Confining the equilibrium size of ¹Σ⁺ in two electrons on charges 3/4, 1 and 1/2 (line)

Two electrons move in the continuum around fixed point charges: X(1), X(2) and X(3) lie on a line in that order, with spacing R. In atomic units Ĥ = h₁ + h₂ + 1/r₁₂ + C/R, with h = −∇²/2 − (3/4)/r_X(1) − 1/r_X(2) − (1/2)/r_X(3). Here C/R is the centres' exact repulsion, so C is (1/2)/1 + (3/4)/1 + (3/8)/2 = 1.4375. The point group is C∞v, of whose rotations about the z axis only multiples of 45° are used to sort the states. E(R) is the lowest level in ¹Σ⁺ (totally symmetric). Where is its minimum, with the shape held fixed?

Bounds are rounded outwards (lower ones down, upper ones up), and each chord's constant term comes from its rounded slope. Gaps and percentages come from the printed numbers, and the gaps are rounded up.

At each size, h is replaced by certified lower bounds on its levels, and 1/r₁₂ by the smaller (Q r₁₂ Q)⁻¹ on a set Q of orbital pairs. That is Bazley's lower bound on E, and it also gives a ρ below the next level. A normalized ψ of K correlated Gaussians gives the upper bound λ, with residual r = (Ĥ − λ)ψ. For a shift c that makes Ĥ + c positive, (Ĥ − E)(Ĥ − ρ)/(Ĥ + c) ≥ 0. This weighted form of Temple's inequality puts E within the gap μ(ρ + c)/(ρ − λ) of λ, for a certified μ ≥ ⟨r|(Ĥ + c)⁻¹|r⟩, rounded up far enough to cover the rounding of λ. An uncertified scan with a small basis locates the well and guides the choice of sizes. At R = 1.57, where ρ = −0.597 and c = 3.265:

K | λ | weighted gap
8 | −0.983 | 0.0201·2.668/0.386 ≤ 0.139
16 | −0.9907 | 0.00556·2.668/0.3937 ≤ 0.0377
32 | −0.99270 | 0.000996·2.668/0.39570 ≤ 0.00672
64 | −0.993060 | 0.000117·2.668/0.396060 ≤ 0.000789
128 | −0.9931011 | 1.21×10⁻⁵·2.668/0.3961011 ≤ 0.0000816
256 | −0.99310482 | 1.17×10⁻⁶·2.668/0.39610482 ≤ 0.00000789

The well's lowest upper bound is U = −0.99310482, at R = 1.57. Other sizes, each with its own c, can do with fewer Gaussians where they lie well above that:

R | Bazley | ρ | K | λ | weighted gap | best lower bound L | seconds
0.8 | −0.7802 | −0.111 | 16 | −0.7508 | 0.00416·3.793/0.6398 ≤ 0.0247 | −0.7755 | 5.2
1.3 | −1.0001 | −0.515 | 64 | −0.979161 | 0.000105·3.08/0.464161 ≤ 0.000697 | −0.979858 | 7.1
1.48 | −1.0105 | −0.574 | 128 | −0.9919012 | 1.04×10⁻⁵·2.735/0.4179012 ≤ 0.0000681 | −0.9919693 | 12
1.54 | −1.0113 | −0.590 | 256 | −0.99299663 | 1.15×10⁻⁶·2.677/0.40299663 ≤ 0.00000764 | −0.99300427 | 37
1.557 | −1.0111 | −0.594 | 256 | −0.99309096 | 1.10×10⁻⁶·2.663/0.39909096 ≤ 0.00000734 | −0.99309830 | 34
1.57 | −1.0110 | −0.597 | 256 | −0.99310482 | 1.17×10⁻⁶·2.668/0.39610482 ≤ 0.00000789 | −0.99311271 | 32
1.578 | −1.0111 | −0.599 | 256 | −0.99308928 | 1.17×10⁻⁶·2.651/0.39408928 ≤ 0.00000788 | −0.99309716 | 36
1.597 | −1.0106 | −0.603 | 256 | −0.99298179 | 1.13×10⁻⁶·2.637/0.38998179 ≤ 0.00000765 | −0.99298944 | 33
1.66 | −1.0093 | −0.617 | 128 | −0.9919744 | 1.03×10⁻⁵·2.598/0.3749744 ≤ 0.0000714 | −0.9920458 | 12
1.9 | −0.9979 | −0.654 | 64 | −0.981504 | 0.000130·2.49/0.327504 ≤ 0.000989 | −0.982493 | 7.0
2.8 | −0.9252 | −0.710 | 64 | −0.91347 | 0.000159·2.317/0.20347 ≤ 0.00182 | −0.91529 | 6.1
6 | −0.7986 | −0.710 | 8 | −0.7916 | 0.00632·2.351/0.0816 ≤ 0.1821 | −0.7986 | 4.5
13 | −0.7869 | −0.648 | 8 | −0.7835 | 0.00475·2.542/0.1355 ≤ 0.0892 | −0.7869 | 4.1

Scaling lengths by R turns R²Ĥ into a kinetic energy plus R times a fixed potential, so R²E is concave and lies above its chords. Between sizes a and b, R²(E − U) is therefore at least its own chord less |U|(R − a)(b − R). Give each size with L > U the reach w = R√((L − U)/|U|), rounded down. By Cauchy–Schwarz, E stays above U between two sizes whose reaches add up to more than the step between them:

R | L − U | w | w + next w, against the step
0.8 | 0.21760482 | 0.374 | 0.524 > 0.5
1.3 | 0.01324682 | 0.15 | 0.2 > 0.18
1.48 | 0.00113552 | 0.05 | 0.0654 > 0.06
1.54 | 0.00010055 | 0.0154 | 0.01938 > 0.017
1.557 | 0.00000652 | 0.00398 | —
1.57 | −0.00000789 | no reach | —
1.578 | 0.00000766 | 0.00438 | 0.02158 > 0.019
1.597 | 0.00011538 | 0.0172 | 0.0714 > 0.063
1.66 | 0.00105902 | 0.0542 | 0.2502 > 0.24
1.9 | 0.01061182 | 0.196 | 0.979 > 0.9
2.8 | 0.07781482 | 0.783 | 3.433 > 3.2
6 | 0.19450482 | 2.65 | 8.57 > 7
13 | 0.20620482 | 5.92 | —

For small R, uniting the centres and dropping the electrons' repulsion (1s², charge 9/4) gives E ≥ −5.0625 + 1.4375/R, which is at least −0.28 up to R = 0.3. Its reach there is 0.254, and 0.628 > 0.5 joins it to R = 0.8. Over R ≤ 13, then, E is lowest between R = 1.557 and 1.578 (±0.67%), which proves a local minimum. The chords there, rounded down to R²E ≥ 2.43187298 − 3.10815064R and 2.45279807 − 3.12147872R, keep E above −0.9931235 and −0.9931137, so that minimum is in [−0.9931235, −0.99310482]. Reaching R = 13 from there costs at least 0.20620482. The minimum is between 0.21185482 and 0.2118735 below separated centres with one 1s electron on a charge 1 and one 1s electron on a charge 3/4 (−1/2 − 9/32 = −0.78125), a depth known to ±0.0044%. Other ways of breaking up, or of changing shape, may lie lower. Bazley's bounds alone first exceed U at R = 0.8 and 2.8, going outwards.